A bulk donor with uniaxial chiral spin–orbit coupling

In effective atomic units, H = ½p² + 1.5(σ_xp_x + σ_yp_y) + 0.2σ_zp_z − 1/r, with Pauli matrices σ. Enclose E, the lowest level with J_z = L_z + σ_z/2 = 1/2, in the 3D continuum.

Bounds are rounded outwards (lower ones down, upper ones up). Gaps and percentages come from the printed numbers.

Without the attraction, H₀ has the lowest band ½p² − √((1.5p_x)² + (1.5p_y)² + (0.2p_z)²). Its minimum is at |p| = 1.5, where the energy is E₀ = −1.5²/2 = −1.125.

Absorbing the coupling into a matrix gauge field costs at most (0.04 + 2.25 + 2.25)/2, so the diamagnetic inequality gives E ≥ −0.5 − 2.27 = −2.77. Giving 0.195p² to the attraction puts its lowest level in this sector, n = 1, at −0.5/0.39. Then the band of H₀ − 0.195p² starts at −1.5²/1.22 = −225/122. Together, E ≥ −3.1264. From above, the trial function e^(−λr) with nℓ, m, spin = 1s, 0, ↑ has ⟨H⟩ = 0.5λ² − λ, and λ = 1 gives E ≤ −0.5.

To prove E ≥ ε, show that H − ε has no negative eigenvalue. For a share t of the kinetic energy, write H − ε = [t(p² + λ²)/2 − 1/r] + W. The bracket is diagonal in the Sturmians, which are Coulomb functions with the common exponent λ and ⟨1/r⟩ = 1, here times i^ℓ. Its entries are tλn − 1, with n = radial nodes + ℓ + 1, so only the first few are negative. If W ≥ 0, then W ≥ WP(PWP)⁻¹PW for any projector P (Aronszajn), and with P on a few Sturmians that leaves a finite matrix. For one function φ, with w = ⟨s, Wφ⟩ on each Sturmian s, the determinant changes sign, so that one negative eigenvalue is lifted, if ⟨φ, Wφ⟩ + Σw²/(tλn − 1) < 0. Sturmians left out of a table have w = 0.

Take t = 0.32, λ = 2.2 and ε = −2.43. Then the band of H₀ − 0.16p² starts at −1.5²/1.36 = −225/136. That is at least ε + tλ²/2 = −1.6556, so W ≥ 0. For the single Sturmian φ with nℓ, m, spin = 1s, 0, ↑,
  Wφ = [1.496/r + 0.01 + 1.5(σ_xp_x + σ_yp_y) + 0.2σ_zp_z]φ.
The table has each operator's element between s and φ at λ = 1. By scaling, w is their sum with the weights 0.01/2.2 ≈ 0.0045455, 1.5 and 0.2, plus 1.496 for s = φ.
s (nℓ, m, spin) | overlap | σ_xp_x + σ_yp_y | σ_zp_z | w | tλn − 1 | w²/(tλn − 1)
1s, 0, ↑ | 1 | 0 | 0 | 1.501 | −0.296 | −7.611
2s, 0, ↑ | −√2/2 | 0 | 0 | −0.003214 | 0.408 | 2.5e-5
2p, 1, ↓ | 0 | −1 | 0 | −1.500 | 0.408 | 5.515
2p, 0, ↑ | 0 | 0 | √2/2 | 0.1414 | 0.408 | 0.04900
The last column and ⟨φ, Wφ⟩ = 1.501 add up to −0.55 < 0. That lifts the bracket's only negative entry, so E ≥ −2.43.

A mixture φ = Σ c·s does better, at t = 0.28, λ = 2 and ε = −2.17. Then the band of H₀ − 0.14p² starts at −1.5²/1.44 = −1.5625. That covers ε + tλ²/2 = −1.61. With ⟨X⟩ for ⟨s, Xφ⟩ at λ = 2,
  w = ⟨s, Wφ⟩ = 1.44·n·c + 0.17⟨1⟩ + 1.5⟨σ_xp_x + σ_yp_y⟩ + 0.2⟨σ_zp_z⟩.
s (nℓ, m, spin) | c | ⟨1⟩ | ⟨σ_xp_x + σ_yp_y⟩ | ⟨σ_zp_z⟩ | w | tλn − 1 | w²/(tλn − 1)
1s, 0, ↑ | 20 | 10.000 | −9.0000 | −0.70711 | 16.859 | −0.44 | −645.97
2s, 0, ↑ | 0 | −7.0711 | 0 | 0 | −1.2021 | 0.12 | 12.042
2p, 1, ↓ | 9 | 9.0000 | −20.000 | 0 | −2.5500 | 0.12 | 54.188
2p, 0, ↑ | −1 | −1.00000 | 0 | 14.1421 | −0.22158 | 0.12 | 0.409
3s, 0, ↑ | 0 | 0 | 5.19615 | 0.408248 | 7.8759 | 0.68 | 91.220
3p, 1, ↓ | 0 | −4.5000 | 0 | 0 | −0.76500 | 0.68 | 0.861
3p, 0, ↑ | 0 | 0.50000 | 0 | 0 | 0.085000 | 0.68 | 0.0106
3d, 1, ↓ | 0 | 0 | 1.41421 | −9.00000 | 0.32132 | 0.68 | 0.152
3d, 0, ↑ | 0 | 0 | 7.3485 | −1.1547 | 10.792 | 0.68 | 171.28
Here Σ cw = 314.5 and the last column sums to −315.8. Their total is negative, so E ≥ −2.17.

Now P takes all Sturmians with n ≤ N. The upper bound is Rayleigh–Ritz's in the same shells, with its own λ, and both are checked in interval arithmetic.
N | functions | λ | t | lower | upper | gap/binding | seconds, given λ
1 | 1 | 2.2 | 0.32 | −2.43 | −0.5 | 2.3 | 0.008
2 | 4 | 2.1 | 0.27 | −2.14 | −1.70 | 0.52 | 0.008
3 | 9 | 2.1 | 0.24 | −2.034 | −1.878 | 0.18 | 0.008
5 | 25 | 2.1 | 0.23 | −1.9737 | −1.9617 | 0.014 | 0.009
7 | 49 | 2.1 | 0.23 | −1.96913 | −1.96832 | 9.6e-4 | 0.01
10 | 100 | 2.1 | 0.23 | −1.9688282 | −1.9688164 | 1.4e-5 | 0.02
14 | 196 | 2.1 | 0.23 | −1.968823866 | −1.968823829 | 4.4e-8 | 0.04
The binding energy obeys 0.843823829 ≤ E₀ − E ≤ 0.843823866, and relative gaps use its lower end. The earlier lower bounds fall short of the best upper one by 95% (diamagnetic inequality), 137% (shared kinetic energy), 55% (one-function projection) and 24% (mixture).

Perturbation theory from −1/2 adds −2.27 (ℓ = 1) at second order. Its total, −2.770, is below the best lower bound by 95% of the binding energy.

Keeping only the lowest angular momenta, at N = 10 and the same λ, with t searched afresh:
max ℓ | its weight in ψ at N = 14 (uncertified) | lower | upper
0 | 0.4863 | −2.41 | −0.4
1 | 0.3997 | −2.12 | −1.78
2 | 0.0790 | −2.017 | −1.912
3 | 0.0271 | −1.982 | −1.956
4 | 0.0058 | −1.9719 | −1.9653

The best Ritz function's moments (uncertified), with the first trial's in brackets, are ⟨1/r⟩ ≈ 1.36 (1.00), ⟨r⟩ ≈ 1.06 (1.50), ⟨σ_xp_x + σ_yp_y⟩ ≈ −1.71 (0), ⟨σ_zp_z⟩ ≈ −0.0357 (0) and ⟨σ_z⟩ ≈ 0.145 (1.00).

Other levels, bounded the same way:
sector | level | lower | upper | level − E ≥ | ≤
J_z = 3/2 | 1 | −1.57362 | −1.57361 | 0.39520 | 0.39522
J_z = 5/2 | 1 | −1.44177 | −1.44176 | 0.52705 | 0.52707

The sector's lowest level of H + g(σ_xp_x + σ_yp_y) is concave in g, and its slope is the mean ⟨σ_xp_x + σ_yp_y⟩. So the chords between lower bounds at ±g and E ≤ −1.968823829 enclose that mean.
g | lower at g | lower at −g | mean ≥ | ≤
0.4 | −2.727348530 | −1.358460231 | −1.90 | −1.52
0.04 | −2.037989101 | −1.901138986 | −1.730 | −1.692
0.005 | −1.977388542 | −1.960282327 | −1.7130 | −1.7083